Ising model on the simple cubic lattice, with J₁, J₂, J₃, W₁, W₂ and h

The infinite simple cubic lattice consists of the integer points (x, y, z), with metric R² = x² + y² + z². Each site has a spin σ = ±1, and H = Σ J σᵢσⱼ + Σ W σᵢσⱼσₖ − Σ h σᵢ, counting each pair once, with couplings labelled by symmetry class. W₁ acts on every image of the right triangle (0,0,0), (1,0,0), (0,1,0) (12 per site). W₂ acts on every image of the straight row (0,0,0), (1,0,0), (2,0,0) (3 per site).

class | R² | example | pairs per site
1 | 1 | (0,0,0) to (1,0,0) | 3
2 | 2 | (0,0,0) to (1,1,0) | 6
3 | 3 | (0,0,0) to (1,1,1) | 4

Bound the ground-state energy per site, E₀, for (J₁, J₂, J₃, W₁, W₂, h) = (12, 8, 4, −3, −2, 96), (3, 1, 1, 1, 1, 45), (5, 1, 1, 2, −1, 1), (10, 1, −2, −1, −1, 32) and (−3, 1, 1, 1, −1, 29).

With spatial averages M = ⟨σ⟩, C = ⟨σᵢσⱼ⟩ and T = ⟨σᵢσⱼσₖ⟩, the energy per site is E = 3J₁C₁ + 6J₂C₂ + 4J₃C₃ + 12W₁T₁ + 3W₂T₂ − hM. An inequality that holds in every state of a small cluster can be averaged over all the cluster's symmetry images. That makes it a linear constraint on these moments in any configuration, periodic or not. Below, a, b, c, … are the values on a cluster's sites, in order, and brackets give the classes of their pairs. Each step adds a constraint that the last optimum violates, and minimizes E again. The steps were picked from a wider search, with the final certificate known.

For (12, 8, 4, −3, −2, 96), E = −96M + 36C₁ + 48C₂ + 16C₃ − 36T₁ − 6T₂. Term by term, E ≥ −238 at the moments (M, C₁, C₂, C₃, T₁, T₂) = (1, −1, −1, −1, 1, 1).
On the pair a (0,0,0), b (1,1,0) [in class 2], L₁ = ⟨(1−a)(1−b)⟩ = 1 − 2M + C₂ ≥ 0. It was −2 at the last optimum; now linear programming gives E ≥ −142 at (1, −1, 1, −1, 1, 1).
On (0,0,0), (1,1,1) [in class 3], L₂ = ⟨(1−a)(1−b)⟩ = 1 − 2M + C₃ ≥ 0. It was −2, but (0, −1, −1, −1, 1, 1) still reaches −142.
On the right triangle a (0,0,0), b (1,0,0), c (0,1,0) [ab, ac in class 1; bc in 2], ⟨(a+b+c)²⟩ = 3 + 4C₁ + 2C₂ ≥ 1, as the sum is odd, so L₃ = 1 + 2C₁ + C₂ ≥ 0. It was −2; now E ≥ −110 at (1, −1, 1, 1, 1, 1).
On (0,0,0), (1,0,0) [in class 1], L₄ = ⟨(1−a)(1−b)⟩ = 1 − 2M + C₁ ≥ 0. It was −2; now E ≥ −322/3 at (1/3, −1/3, −1/3, −1/3, 1, 1).
On (0,0,0), (1,0,0), (0,1,0) [ab, ac in 1; bc in 2; abc in T₁], L₅ = ⟨(1−a)(1−b)(1−c)⟩ = 1 − 3M + 2C₁ + C₂ − T₁ ≥ 0. It was −2; now E ≥ −88 at (0, 1/2, −1, −1, 1, 1).
On (0,0,0), (1,1,0), (0,0,1) [ac in 1; ab in 2; bc in 3], (a+b+c)² ≥ 1 gives L₆ = 1 + C₁ + C₂ + C₃ ≥ 0. It was −1/2; now E ≥ −742/9 at (1/9, 5/9, −7/9, −7/9, 1, 1).
On the regular tetrahedron a (0,0,0), b (1,1,0), c (1,0,1), d (0,1,1) [all pairs in class 2], ⟨(a+b+c+d−1)²⟩ = 5 − 8M + 12C₂ ≥ 1, so L₇ = 1 − 2M + 3C₂ ≥ 0. It was −14/9; now E ≥ −1554/23 at (1/23, 5/23, −7/23, −21/23, 1, 1).
On the tetrahedron a (0,0,0), b (1,0,0), c (0,1,0), d (0,0,1) [bc, bd, cd in class 2; abc, abd, acd in T₁], ⟨(1−a)(1−b)(1−c)(1−d) + (1−a)(1+b)(1+c)(1+d)⟩ = 2 − 2M + 6C₂ − 6T₁, so L₈ = 1 − M + 3C₂ − 3T₁ ≥ 0. It was −68/23; now E ≥ −148/3 at (1/6, −1/9, −2/9, −2/3, 1/18, 1).
On a (−1,0,0), b (0,0,0), c (1,0,0), d (0,1,0), e (0,0,1), add these lines, whose means follow the arrows:
  −(a + b + c + d + e) → −5M
  ab + bc + bd + be → 4C₁
  ad + ae + cd + ce + de → 5C₂
  −(abd + abe + bcd + bce + bde) → −5T₁
  −2abc → −2T₂
Over 2⁵ states the least sum is −3, so L₉ = 3 − 5M + 4C₁ + 5C₂ − 5T₁ − 2T₂ ≥ 0. It was −5/3; now E ≥ −45 at (1/2, 1/3, 0, 0, 1/6, 1/2).
The certificate is E + 45 = (3/2)L₁ + 16L₂ + 12L₅ + (7/2)L₇ + 3L₈ + 3L₉, in which no term is negative. From above, a search of periodic cells suggests σ = −1 only at (0,0,0), with periods (1,0,0), (0,2,0), (0,0,2) (4-site cell). Per cell 4 of 12, 12 of 24 and 8 of 16 pairs are antiparallel, which matches the optimum, so E₀ = −45.
Relative to the ordering energy (a uniformly random configuration’s energy minus this one’s), 45, the gap went 429%, 216%, 216%, 144%, 139%, 96%, 83%, 50%, 9.6%, 0, and dropping one constraint reopens it to 2.2% (L₁), 56% (L₂), 24% (L₅), 7.8% (L₇), 17% (L₈) or 9.6% (L₉). For general couplings the multipliers are (3h − 12J₁ − 12J₂ − 24J₃ − 12W₁ − 9W₂)/4 on L₁, 4J₃ on L₂, (3J₁ + 6W₂)/2 on L₅, (4J₁ + 12J₂ + 8J₃ + 20W₁ + 3W₂ − h)/4 on L₇, (3W₂ − J₁ − 8W₁)/2 on L₈ and −3W₂/2 on L₉. Varying h alone, the proof holds for 94 ≤ h ≤ 110. Above 110 the structure is beaten by σ = +1 everywhere, with moments (1, 1, 1, 1, 1, 1).

For (3, 1, 1, 1, 1, 45), E = −45M + 9C₁ + 6C₂ + 4C₃ + 12T₁ + 3T₂. With L₁ to L₉, E ≥ −41 at (1, 1, 1, 1, −1, −1).
On (0,0,0), (1,0,0), (2,0,0), add:
  −(a + c) → −2M
  −(ab + bc) → −2C₁
  2abc → 2T₂
Over 2³ states the least sum is −2, so L₁₀ = 1 − M − C₁ + T₂ ≥ 0. It was −2; now E ≥ −36 at (1/2, 0, 0, 0, −1, −1/2).
On the centred square a (0,−1,0), b (−1,0,0), c (0,0,0), d (1,0,0), e (0,1,0), add:
  −(a + b + d + e) → −4M
  −(ac + bc + cd + ce) → −4C₁
  ab + ad + be + de → 4C₂
  abc + acd + bce + cde → 4T₁
  2(ace + bcd) → 4T₂
Over 2⁵ states the least sum is −4, so L₁₁ = 1 − M − C₁ + C₂ + T₁ + T₂ ≥ 0. It was −1; now E ≥ −35 at (1, 1, 1, 1, −1, 1).
On a (0,0,0), b (1,0,0), c (0,1,0), d (1,1,0), e (0,0,1), f (1,0,1), add:
  −2(a + b) − 3(c + d + e + f) → −16M
  −2(ac + ae + bd + bf + cd + ef) → −12C₁
  4(cf + de) → 8C₃
  4(ace + bdf) + 3(acd + aef + bcd + bef) + abc + abd + abe + abf → 24T₁
Over 2⁶ states the least sum is −12, so L₁₂ = 3 − 4M − 3C₁ + 2C₃ + 6T₁ ≥ 0. It was −8; now E ≥ −123/5 at (3/5, 1/5, 1/5, 3/5, −1/5, −1/5).
On a (0,−1,0), b (−1,0,0), c (0,0,0), d (1,0,0), e (0,1,0), f (0,0,1), add:
  2c − 2(a + b + d + e + f) → −8M
  −2(ac + bc + cd + ce + cf) → −10C₁
  ab + ad + af + be + bf + de + df + ef → 8C₂
  abc + acd + acf + bce + bcf + cde + cdf + cef → 8T₁
  2(ace + bcd) → 4T₂
Over 2⁶ states the least sum is −6, so L₁₃ = 3 − 4M − 5C₁ + 4C₂ + 4T₁ + 2T₂ ≥ 0. It was −4/5; now E ≥ −49/2 at (1/2, 0, 1/4, 1/4, −1/4, −1/2).
The certificate is E + 49/2 = (99/8)L₄ + 3L₅ + (1/4)L₁₀ + (5/2)L₁₁ + 2L₁₂ + (1/8)L₁₃. Take σ = −1 only at (0,0,0), (2,1,0), (1,2,0), (1,0,1), (3,1,1), (0,2,1), (1,1,2), (0,1,3), with periods (2,2,2), (2,−2,2), (−2,2,2) (32-site cell). Per cell 48 of 96, 72 of 192 and 48 of 128 pairs are antiparallel, which matches the optimum, so E₀ = −49/2.
Relative to the ordering energy, 49/2, the gap went 67%, 47%, 43%, 0.41%, 0, and dropping one constraint reopens it to 29% (L₄), 5.0% (L₅), 0.23% (L₁₀), 3.6% (L₁₁), 24% (L₁₂) or 0.41% (L₁₃). The simpler choice of σ = −1 only at (0,0,0), with periods (1,1,1), (1,−1,1), (−1,1,1) (4-site cell) has moments (1/2, 0, 0, 1, −1/2, 1/2), so the certificate's nonzero terms are L₁₀ = 1 and L₁₁ = 1/2, and it lies (1/4)·1 + (5/2)·(1/2) = 3/2 above the lower bound.

For (5, 1, 1, 2, −1, 1), E = −M + 15C₁ + 6C₂ + 4C₃ + 24T₁ − 3T₂. With L₁ to L₁₃, E ≥ −79/2 at (−1/2, −1, 1, −1, −1, 1).
On the sites of L₁₀, add:
  −(a + c) → −2M
  ab + bc → 2C₁
  −2abc → −2T₂
Over 2³ states the least sum is −2, so L₁₄ = 1 − M + C₁ − T₂ ≥ 0. It was −1/2; now E ≥ −39 at (−1, −1, 1, −1, −1, 1).
On the square a (0,0,0), b (1,0,0), c (0,1,0), d (1,1,0), add:
  a + b + c + d → 4M
  2(ab + ac + bd + cd) → 8C₁
  2(ad + bc) → 4C₂
  3(abc + abd + acd + bcd) → 12T₁
Over 2⁴ states the least sum is −4, so L₁₅ = 1 + M + 2C₁ + C₂ + 3T₁ ≥ 0. It was −4; now E ≥ −107/7 at (0, −3/7, 1, −1, −8/21, 4/7).
On a (−1,0,0), b (0,0,0), c (1,0,0), d (0,1,0), add:
  −(ad + cd) → −2C₂
  abd + bcd → 2T₁
  −2abc → −2T₂
Over 2⁴ states the least sum is −2, so L₁₆ = 1 − C₂ + T₁ − T₂ ≥ 0. It was −20/21; now E ≥ −85/6 at (1/12, −1/6, 0, −5/6, −1/4, 3/4).
On a (0,0,0), b (1,0,0), c (0,1,0), d (1,1,0), e (0,0,1), f (1,0,1), g (0,1,1) [ab, ac, ae, bd, bf, cd, cg, ef, eg in 1; ad, af, ag, bc, be, ce, df, dg, fg in 2; bg, cf, de in 3], ⟨(a+b+c+d+e+f+g−2)²⟩ = 11 − 28M + 18C₁ + 18C₂ + 6C₃ ≥ 1, so L₁₇ = 5 − 14M + 9C₁ + 9C₂ + 3C₃ ≥ 0. It was −1/6; now E ≥ −919/65 at (1/13, −11/65, 1/65, −11/13, −49/195, 11/15).
On the tetrahedron a (0,0,0), b (1,0,0), c (1,1,0), d (0,0,1), add:
  cd → C₃
  abc + abd → 2T₁
Over 2⁴ states the least sum is −1, so L₁₈ = 1 + C₃ + 2T₁ ≥ 0. It was −68/195; now E ≥ −27/2 at (1/4, −1/2, 1/2, −1/2, −1/4, 1/4).
The certificate is E + 27/2 = (11/16)L₄ + (23/16)L₁₄ + (85/16)L₁₅ + (25/16)L₁₆ + (1/4)L₁₇ + (13/4)L₁₈. Take σ = −1 only at (0,0,0), (1,1,0), (1,0,1), with periods (2,0,0), (0,2,0), (0,0,2) (8-site cell). Per cell 18 of 24, 12 of 48 and 24 of 32 pairs are antiparallel, which matches the optimum, so E₀ = −27/2.
Relative to the ordering energy, 27/2, the gap went 193%, 189%, 13%, 4.9%, 4.7%, 0, and dropping one constraint reopens it to 0.85% (L₁₄), 107% (L₁₅), 0.90% (L₁₆), 1.2% (L₁₇) or 4.7% (L₁₈). Dropping just L₄ costs nothing. As T₂ = 1/4 + (29/32)L₄ + (1/32)L₁₄ + (3/32)L₁₅ − (33/32)L₁₆ − (1/8)L₁₇ + (3/8)L₁₈, any configuration within ε of E₀ has 1/4 − (33/50)ε ≤ T₂ ≤ 1/4 + (29/22)ε.

For (10, 1, −2, −1, −1, 32), E = −32M + 30C₁ + 6C₂ − 8C₃ − 12T₁ − 3T₂. With L₁ to L₁₈, E ≥ −103/3 at (−1/3, −1, 1, 1, 1, 1/3).
On the sites of L₆, (a−b+c)² ≥ 1 gives L₁₉ = 1 + C₁ − C₂ − C₃ ≥ 0. It was −2; now E ≥ −21 at (1/5, −1/5, −1/5, 1, −1/5, 3/5).
On a (−1,0,0), b (0,0,0), c (1,0,0), d (0,1,1), add:
  2b + a + c − 2d → 2M
  ab + bc → 2C₁
  −2bd → −2C₂
  −2(ad + cd) → −4C₃
  −2abc → −2T₂
Over 2⁴ states the least sum is −4, so L₂₀ = 2 + M + C₁ − C₂ − 2C₃ − T₂ ≥ 0. It was −2/5; now E ≥ −41/2 at (0, −1/2, 0, 1/2, 0, 1/2).
On the centred octahedron a (0,0,−1), b (0,−1,0), c (−1,0,0), d (0,0,0), e (1,0,0), f (0,1,0), g (0,0,1), add:
  −3(a + b + c + e + f + g) − 4d → −22M
  3(ad + bd + cd + de + df + dg) → 18C₁
  ab + ac + ae + af + bc + be + bg + cf + cg + ef + eg + fg → 12C₂
  −(abd + acd + ade + adf + bcd + bde + bdg + cdf + cdg + def + deg + dfg) → −12T₁
  −2(adg + bdf + cde) → −6T₂
Over 2⁷ states the least sum is −10, so L₂₁ = 5 − 11M + 9C₁ + 6C₂ − 6T₁ − 3T₂ ≥ 0. It was −1; now E ≥ −20 at (1/4, −1/4, 0, 3/4, −1/4, 1/2).
The certificate is E + 20 = (75/8)L₅ + (1/8)L₁₅ + 5L₁₉ + (3/2)L₂₀ + (1/2)L₂₁. Take σ = −1 only where y + z ≡ 0 mod 2 (2-site cell). Per cell 4 of 6, 8 of 12 and 0 of 8 pairs are antiparallel, and the moments are (0, −1/3, −1/3, 1, 0, 0), so E₀ = −20.
Relative to the ordering energy, 20, the gap went 72%, 5.0%, 2.5%, 0, and dropping one constraint reopens it to 27% (L₅), 0.71% (L₁₅), 25% (L₁₉), 1.7% (L₂₀) or 2.5% (L₂₁). The simpler choice of σ = +1 everywhere has moments (1, 1, 1, 1, 1, 1), so the certificate's nonzero term is L₁₅ = 8, and it lies (1/8)·8 = 1 above the lower bound.

For (−3, 1, 1, 1, −1, 29), E = −29M − 9C₁ + 6C₂ + 4C₃ + 12T₁ − 3T₂. With L₁ to L₂₁, E ≥ −73/3 at (7/9, 1, 5/9, 5/9, 1/3, 7/9).
On the sites of L₅, L₂₂ = ⟨(1+a)(1−b)(1−c)⟩ = 1 − M − 2C₁ + C₂ + T₁ ≥ 0. It was −8/9; now E ≥ −21 at (2/3, 1/3, 1/3, 1/3, 0, 2/3).
On the cube a (0,0,0), b (1,0,0), c (0,1,0), d (1,1,0), e (0,0,1), f (1,0,1), g (0,1,1), k (1,1,1) [ab, ac, ae, bd, bf, cd, cg, dk, ef, eg, fk, gk in 1; ad, af, ag, bc, be, bk, ce, ck, df, dg, ek, fg in 2; ak, bg, cf, de in 3], ⟨(a+b+c+d+e+f+g+k−5)²⟩ = 33 − 80M + 24C₁ + 24C₂ + 8C₃ ≥ 1, so L₂₃ = 4 − 10M + 3C₁ + 3C₂ + C₃ ≥ 0. It was −1/3; now E ≥ −104/5 at (7/10, 2/5, 7/15, 2/5, 1/30, 17/30).
On (0,0,0), (1,0,0), (0,1,0) [bc in class 2; abc in T₁], ⟨(1−a)(1−b)(1+c) + (1−a)(1+b)(1−c)⟩ = 2 − 2M − 2C₂ + 2T₁, so L₂₄ = 1 − M − C₂ + T₁ ≥ 0. It was −2/15; now E ≥ −41/2 at (3/4, 1/2, 1/2, 1/2, 1/4, 3/4).
The certificate is E + 41/2 = (5/2)L₂ + 3L₁₆ + (27/4)L₂₂ + (3/2)L₂₃ + (9/4)L₂₄. Take σ = −1 only at (0,0,0), with periods (2,0,0), (0,2,0), (0,0,2) (8-site cell). Per cell 6 of 24, 12 of 48 and 8 of 32 pairs are antiparallel, which matches the optimum, so E₀ = −41/2.
Relative to the ordering energy, 41/2, the gap went 19%, 2.4%, 1.5%, 0, and dropping one constraint reopens it to 21% (L₂), 0.98% (L₁₆), 19% (L₂₂), 2.4% (L₂₃) or 1.5% (L₂₄). The simpler choice of σ = +1 everywhere has moments (1, 1, 1, 1, 1, 1), so the certificate's nonzero term is L₂₃ = 1, and it lies (3/2)·1 = 3/2 above the lower bound.

The searches whose results were kept took 3 s.